Dicke model of 4 + 10 + 5 qubits with a diamagnetic term and a direct dipole coupling

Qubits with Pauli matrices X, Y, Z form groups of N = 4, 10 and 5, and Σₛ sums over group s. They couple to an untruncated mode through q = a + a† and yₛ = ΣₛXᵢ/√Nₛ. In units of a's quantum,
H = a†a + 0.125Σ₁Zᵢ + 0.25Σ₂Zᵢ + Σ₃Zᵢ + 0.1q² + 0.5qy₁ + 0.2qy₂ + 0.3qy₃ − 0.25y₁y₂.
Enclose the ground energy E over all spin sectors, and ⟨q²⟩.

Bounds are rounded outwards (lower ones down, upper ones up), and product states' energies are rounded up. Gaps come from the printed numbers.

With |A|² = A†A, a†a = |a − a†|²/4 + q²/4 − 1/2, so the commuting coordinates x = (q, y₁, y₂, y₃) have the potential xᵀKx/4, with K = [1.4, 1, 0.4, 0.6; 1, 0, −0.5, 0; 0.4, −0.5, 0, 0; 0.6, 0, 0, 0]. The qubits' splittings are Δ = 0.25, 0.5, 2. If each group were an oscillator (Holstein–Primakoff), the squared frequencies would be the eigenvalues of diag(1, 0.25, 0.5, 2)(K + diag(0, 0.25, 0.5, 2)), so z⁴ − 5.7125z³ + 6.221875z² − 0.003125z − 0.54625 = 0 and z ≈ −0.264, 0.356, 1.36, 4.26. A negative root means that ⟨X⟩ = 0 is unstable at large N, so there is no estimate. A product state with ⟨X⟩ = 0.991, 0.778, 0.308, and each mode in its best Gaussian state, gives E ≤ −9.5612. Ritz's method on 2730 permutation-symmetric states about it gives E ≤ −9.5925, a gain of C ≈ 0.0313.

From below, subtract |A|²/4 for one operator A on each mode and each qubit, as if the ground state were a Gaussian in x.
For a: A = (a − a†) + 1.148q + 0.972y₁ + 0.286y₂ + 0.198y₃. Its commutator leaves (1.148 − 1)/2 = 0.074.
For a qubit of group 1: A = −icY + 1.355(X − y₁/√4) + (0.049q + 0.231y₁ − 0.127y₂ − 0.005y₃)/√4. Its own X has the weight 1.355 + (0.231 − 1.355)/4 = 1.074, so c = 0.25/1.074 ≈ 0.23277 makes the commutator supply 0.125Z. In the sum over the group, Σ(X − y/√N)² = N − y² and its cross terms cancel, so the group costs 4(c² + 1.355²)/4 ≤ 1.8903.
For a qubit of group 2: A = −icY + 0.893(X − y₂/√10) + (0.102q − 0.903y₁ + 0.834y₂ − 0.009y₃)/√10. Its own X has the weight 0.893 + (0.834 − 0.893)/10 = 0.8871, so c = 0.5/0.8871 ≈ 0.56363, and the cost is 10(c² + 0.893²)/4 ≤ 2.7879.
For a qubit of group 3: A = −icY + 1.455(X − y₃/√5) + (0.259q − 0.138y₁ − 0.034y₂ + 1.44y₃)/√5. Its own X has the weight 1.455 + (1.44 − 1.455)/5 = 1.452, so c = 2/1.452 ≈ 1.3774, and the cost is 5(c² + 1.455²)/4 ≤ 5.0179.
Let W's rows be the linear forms in x that end each A. What is left of K is
K + diag(0, 1.355², 0.893², 1.455²) − WᵀW = [0.00221, 0.000673, 0.001633, 0.000899; 0.000673, 0.003427, −0.000245, −0.000708; 0.001633, −0.000245, 0.002812, −0.000797; 0.000899, −0.000708, −0.000797, 0.004115].
That is positive semidefinite, with the nonzero pivots 0.0022, 0.0032, 0.0014, 0.0015, so E ≥ 0.074 − 1.8903 − 2.7879 − 5.0179 = −9.6221.

With more digits, and with parts of W left out:
restriction | lower bound | gap/C | time
no x in the mode's A (adiabatic) | −10.155 | 18 | 20 ms
W diagonal | −10.850 | 40 | 20 ms
no q in the qubits' A | −9.659 | 2.1 | 20 ms
no y in the mode's A | −10.113 | 17 | 30 ms
no restriction | −9.6180 | 0.81 | 20 ms

Re-optimized squares give H + 0.05q² ≥ −9.3294 and H − 0.05q² ≥ −10.0133. Subtracting E ≤ −9.5925 and dividing shows 5.262 ≤ ⟨q²⟩ ≤ 8.416 in the ground state, where a's vacuum has 1.

With one thing changed, and C taken afresh in each row:
change | product state's ⟨X⟩ | its energy | oscillator estimate | E | gap/C
mode–qubit couplings × 0.25 | 0.874, 0.502, 0.014 | −8.071 | unstable | [−8.135, −8.108] | 0.73
× 0.5 | 0.942, 0.583, 0.065 | −8.292 | unstable | [−8.351, −8.316] | 1.5
× 0.75 | 0.977, 0.679, 0.161 | −8.755 | unstable | [−8.811, −8.779] | 1.3
× 1.5 | 0.998, 0.915, 0.656 | −12.703 | unstable | [−12.766, −12.736] | 0.91
× 2 | 0.999, 0.967, 0.859 | −18.318 | unstable | [−18.376, −18.338] | 1.9
each N × 4 | 0.991, 0.778, 0.308 | −38.519 | unstable | [−38.572, −38.550] | 0.71
each N × 20 | 0.991, 0.778, 0.308 | −192.965 | unstable | [−193.016, −192.996] | 0.65